Band minimum with anisotropic spin–orbit coupling, in a centred rectangular lattice with plane group c2mm

A spin-½ particle in the infinite plane has H = p² + 0.8 p₁σy − 0.4 p₂σx + V, where p₁ and p₂ are the components of −i∇ along ∇x and across it (on the side of ∇y), and

V = 1.5 C₁ − 0.8 C₂ − 0.6 C₃
C₁ = cos x cos y
C₂ = cos 2y
C₃ = cos 2x

The coordinates are the phases bᵢ·r of the conventional cell's reciprocal basis, so ∇² = ∂x² + 0.75∂y², with energies in units of ħ²b₁²/2m. Reciprocal vectors G = (h, j) have integer entries with h + j even, and |G|² = h² + 0.75j². Bound its least energy E₁ over all Bloch vectors.

Bounds are rounded outwards (lower ones down, upper ones up), and squared distances are rounded up. Percentages come from the printed numbers.

Term by term, V ≥ v = −(1.5×1 + 0.8×1 + 0.6×1) = −2.9. First bound E₀, the least energy of p² + V, whose eigenfunction is positive and so fully symmetric.

function | t = p² | mean square
f₁ = 1 | 0 | 1
f₂ = cos x cos y | 1.75 | 1/4
f₃ = cos 2y | 3 | 1/2
f₄ = cos 2x | 4 | 1/2
f₅ = cos 2x cos 2y | 7 | 1/4
f₆ = cos x cos 3y | 7.75 | 1/4
f₇ = cos 3x cos y | 9.75 | 1/4

C₁f₁ = f₂
C₂f₁ = f₃
C₃f₁ = f₄
Vf₁ = 1.5 f₂ − 0.8 f₃ − 0.6 f₄
C₁f₂ = (1/4) f₁ + (1/4) f₃ + (1/4) f₄ + (1/4) f₅
C₂f₂ = (1/2) f₂ + (1/2) f₆
C₃f₂ = (1/2) f₂ + (1/2) f₇
Vf₂ = 0.375 f₁ − 0.7 f₂ + 0.375 f₃ + 0.375 f₄ + 0.375 f₅ − 0.4 f₆ − 0.3 f₇

Orthogonal to f₁ and f₂, p² + V ≥ t + v ≥ 3 − 2.9 = 0.1. So E = −1.079 is a lower bound if the Schur complement of p² + V − E on f₁ and f₂ is nonnegative. Each other function lowers that by at most the product of its couplings over t + v − E, which leaves [[a, b], [b, c]], with
a = 1.079 − 0.32/1.179 − 0.18/2.179 ≥ 0.7249
c = 0.53225 − 0.0703125/1.179 − 0.0703125/2.179 − (9/256)/5.179 − 0.04/5.929 − 0.0225/7.929 ≥ 0.4239
|b| = |0.375 + 0.15/1.179 + 0.1125/2.179| ≤ 0.5539
As a > 0 and ac ≥ b², E₀ ≥ −1.079. From above, f₁ + u f₂ has energy (0.75 u + 0.2625 u²)/(1 + 0.25 u²), and u = −1 gives E₀ ≤ −0.390. More functions give −0.6662 ≤ E₀ ≤ −0.6661.

Without V the least energy is min [p² − 0.8 |p|] = −0.16, so E₁ ≥ −3.060. Multiplying the minimizing spinor plane wave by that eigenfunction gives E₁ ≤ E₀ − 0.16 ≤ −0.826. Completing squares, H = (p₁ + 0.4σy)² + (p₂ − 0.2σx)² − 0.2 + V. A gauge field, even a matrix one, can't bring the kinetic energy below that of the spinor's modulus, so this diamagnetic inequality gives E₁ ≥ E₀ − 0.2 ≥ −0.867. Or give a share s of p² to the spin terms and the rest to V, and add the two parts' least energies. These rows include the best of s = 0.1, 0.2, …, 0.9:

s | spin part ≥ | lattice part ≥ | E₁ ≥
0.2 | −0.800 | −0.826 | −1.626
0.4 | −0.400 | −1.042 | −1.442
0.6 | −0.267 | −1.335 | −1.602

V's symmetries, with the spin turned to match, and time reversal leave 1/4 of the zone, a quadrilateral with corners Γ = (0, 0), (0, 1), (7/8, 0) and (1/8, 1). Keep 82 spinor waves, and use H ≥ p² − 0.8 |p| − 2.9 on the rest, with |p| ≥ |G| − max |k|, in a Schur complement at energy 0.8, to get a lower matrix. Cut the domain into cells, and let μ be the lower matrix's least eigenvalue at k, which is at most the lowest band there. For any point c, μ − |k − c|² is concave in k, so its least value at the corners bounds the whole cell. With rounded entries, eight triangles give E₁ ≥ −0.910:

corners | μ there | c | squared distance to c | least difference
Γ, (0, 1/2), (1/16, 1/2) | −0.800, −0.810, −0.810 | (0.03, 0.26) | 0.052, 0.045, 0.045 | −0.855
Γ, (7/16, 0), (1/4, 1/4) | −0.800, −0.850, −0.831 | (0.28, 0.01) | 0.079, 0.025, 0.045 | −0.879
Γ, (1/2, 1/2), (1/16, 1/2) | −0.800, −0.796, −0.810 | (0.25, 0.25) | 0.110, 0.110, 0.083 | −0.910
(0, 1/2), (0, 1), (1/16, 1/2) | −0.810, −0.773, −0.810 | (0.03, 0.7) | 0.031, 0.069, 0.032 | −0.842
(1/16, 1/2), (0, 1), (1/8, 1) | −0.810, −0.773, −0.794 | (0.09, 0.73) | 0.041, 0.063, 0.056 | −0.851
(1/16, 1/2), (1/2, 1/2), (1/8, 1) | −0.810, −0.796, −0.794 | (0.27, 0.7) | 0.074, 0.083, 0.089 | −0.884
(1/4, 1/4), (7/16, 0), (1/2, 1/2) | −0.831, −0.850, −0.796 | (0.45, 0.18) | 0.044, 0.025, 0.080 | −0.876
(7/16, 0), (7/8, 0), (1/2, 1/2) | −0.850, −0.794, −0.796 | (0.59, 0.16) | 0.043, 0.101, 0.095 | −0.895

Ritz's value at about (0.417, 0), found by the bisection below, gives E₁ ≤ −0.849565. The slack is the distance to the best upper bound, as a share of E₀ − E₁ ≈ 0.183. Now bisect the worst cell repeatedly, each half keeping its parent's bound if that is better. Here the corner values and distances aren't rounded.

method | E₁ ≥ | slack | time
diamagnetic | −0.867 | 9.5% | –
sharing, s = 0.4 | −1.442 | 324% | –
two triangles | −1.130 | 153% | 13 ms
eight triangles | −0.907 | 31% | 74 ms
30 triangles | −0.8518 | 1.2% | 0.3 s
120 triangles | −0.849580 | 0.0082% | 1.6 s

So −0.849580 ≤ E₁ ≤ −0.849565. At Γ the band is at least −0.800, so the minimum isn't there. The spin terms gain between 1.14 and 1.15 times what they do without V. At other couplings:

spin–orbit terms times | E₀ − E₁ | without V | a near-best k
0.5 | [0.045, 0.046] | 0.040 | (0.20, 0)
1 | [0.183, 0.184] | 0.160 | (0.42, 0)
1.5 | [0.407, 0.409] | 0.360 | (0.63, 0)